The saturation field of the spin-1 Ising–Heisenberg trimerized chain with single-ion anisotropy

Each cell n ∈ ℤ has spins aₙ, bₙ and cₙ of length 1 (ħ = 1), and

H = H₀ − h Sᶻ_total, with H₀ = Σₙ [aₙ·bₙ + bₙ·cₙ − 0.75 cᶻₙaᶻₙ₊₁ + 2 [(aᶻₙ)² + (bᶻₙ)² + (cᶻₙ)²]].

Bracket h_sat, the least h at which the polarized state is a ground state.

Bounds and percentage ranges are rounded outwards (lower ends down, upper ends up), but values after ≈ are rounded to the nearest. Excesses come from the printed numbers.

The polarized state has ⟨H₀⟩ = 2 × 1 − 0.75 × 1 + 3 × 2 × 1 = 7.25 per cell. A magnon (one spin lowered by a step) of momentum k costs an eigenvalue of h + T, where the Hermitian matrix T has

T_aa = −2.25, T_bb = −4, T_cc = −2.25, T_ab = 1, T_ac = 0, T_bc = 1.

At every k, det(h + T) = (h − 2.25)(h² − 6.25h + 7). The largest root in h is the same at every k (a flat band). Below it a magnon lowers the energy, so h_sat ≥ h₁ = (25 + √177)/8 ≈ 4.78802.

For each spin let ν = s − Sᶻ and β = S⁺/√(2s). Then, summing the quadratic form over sites, H = const + β†(h + T)β + V, with

V = Σₙ [ν(aₙ)ν(bₙ) + ν(bₙ)ν(cₙ) − 0.75 ν(cₙ)ν(aₙ₊₁) + (h + 1.75) ν(aₙ)(ν(aₙ) − 1)/2 + h ν(bₙ)(ν(bₙ) − 1)/2 + (h + 1.75) ν(cₙ)(ν(cₙ) − 1)/2].

Magnons attract through ν(cₙ)ν(aₙ₊₁), so h₁ might not suffice.

N magnons that change H₀ by E prove h_sat ≥ −E/N. A site named twice is lowered twice. On Bloch sums of the magnon pairs a₁b₂, b₁a₂, b₁b₂ and c₁b₂ with momentum 0, H₀ changes by [[−6.25, 0, 1, 0], [0, −6.25, 1, 0], [1, 1, −8, 1], [0, 0, 1, −6.25]], with lowest level at most −9.0655, so h_sat ≥ 4.5327, not yet above h₁. Each row below limits the span from the first magnon to the last, in sites ordered a₁, b₁, c₁, a₂, …, which cramps the larger N.

N | greatest span | states | momentum | mean span | h_sat ≥ | above h₁?
2 | 48 | 147 | 0 | 3.0 | 4.79425 | yes
3 | 24 | 972 | 0 | 6.0 | 4.79626 | yes
4 | 12 | 1290 | 0 | 9.0 | 4.79726 | yes
5 | 8 | 1134 | 0 | 7.7 | 3.83755 | no
6 | 6 | 648 | 0 | 5.9 | 3.26422 | no

The four magnons favour b₁b₂b₃b₄ (33%), b₁b₂b₃a₄ (5.3%) and c₁b₂b₃b₄ (5.3%), with the rest spread over other configurations. A matrix-product state of bond dimension 8 has ⟨H₀⟩ ≤ 2.449719 and ⟨Sᶻ⟩ ≥ 1.999999 per cell, which gives h_sat ≥ (7.25 − 2.449719)/(3 − 1.999999) ≥ 4.80027.

From above, H is the sum of the translates of

K = a₁·b₁ + b₁·c₁ − (3/4) cᶻ₁aᶻ₂ + (aᶻ₁)² + (aᶻ₂)² + 2 [(bᶻ₁)² + (cᶻ₁)²] − h[(1/2) (aᶻ₁ + aᶻ₂) + bᶻ₁ + cᶻ₁],

whose polarized state lies below all its states with 1, 2, 3 and 4 magnons beyond h ≈ 5.573, 4.234, 3.456 and 2.894 respectively (no larger number needs more than the highest of these), so h_sat ≤ 5.573. Longer runs of sites, and added terms that cancel between translates, give these upper bounds:

best cluster tried of each length | equal shares | best terms added | excess over 4.80027 | time
a₁…a₂ | 5.573 | 4.8019 | 0.034% | 0.06 s
c₁…a₃ | 5.660 | 4.80036 | 0.0019% | 0.2 s
a₁…c₂ | 4.847 | 4.80036 | 0.0019% | 1 s

So 4.80027 ≤ h_sat ≤ 4.80036, which exceeds h₁ by 0.25 to 0.26%. The lower bound comes from the matrix-product state, and the upper from the row c₁…a₃, by separate certificates that are not printed.

With coupling g on (aᶻₙ)² + (bᶻₙ)² + (cᶻₙ)², and 2, 3 and 4 magnons kept within spans of only 32, 16 and 10 sites, which can understate or hide their binding:

g | h₁ | reached at | from 2 to 4 magnons | best upper bound on a₁…c₂
0.5 | (13 + √177)/8 ≈ 3.2880 | every k | 3.2962 (N = 3) | 3.3004
1 | (17 + √177)/8 ≈ 3.7880 | every k | 3.7962 (N = 3) | 3.8004
3 | (33 + √177)/8 ≈ 5.7880 | every k | 5.7962 (N = 3) | 5.8004
4 | (41 + √177)/8 ≈ 6.7880 | every k | 6.7962 (N = 3) | 6.8004
6 | (57 + √177)/8 ≈ 8.7880 | every k | 8.7962 (N = 3) | 8.8004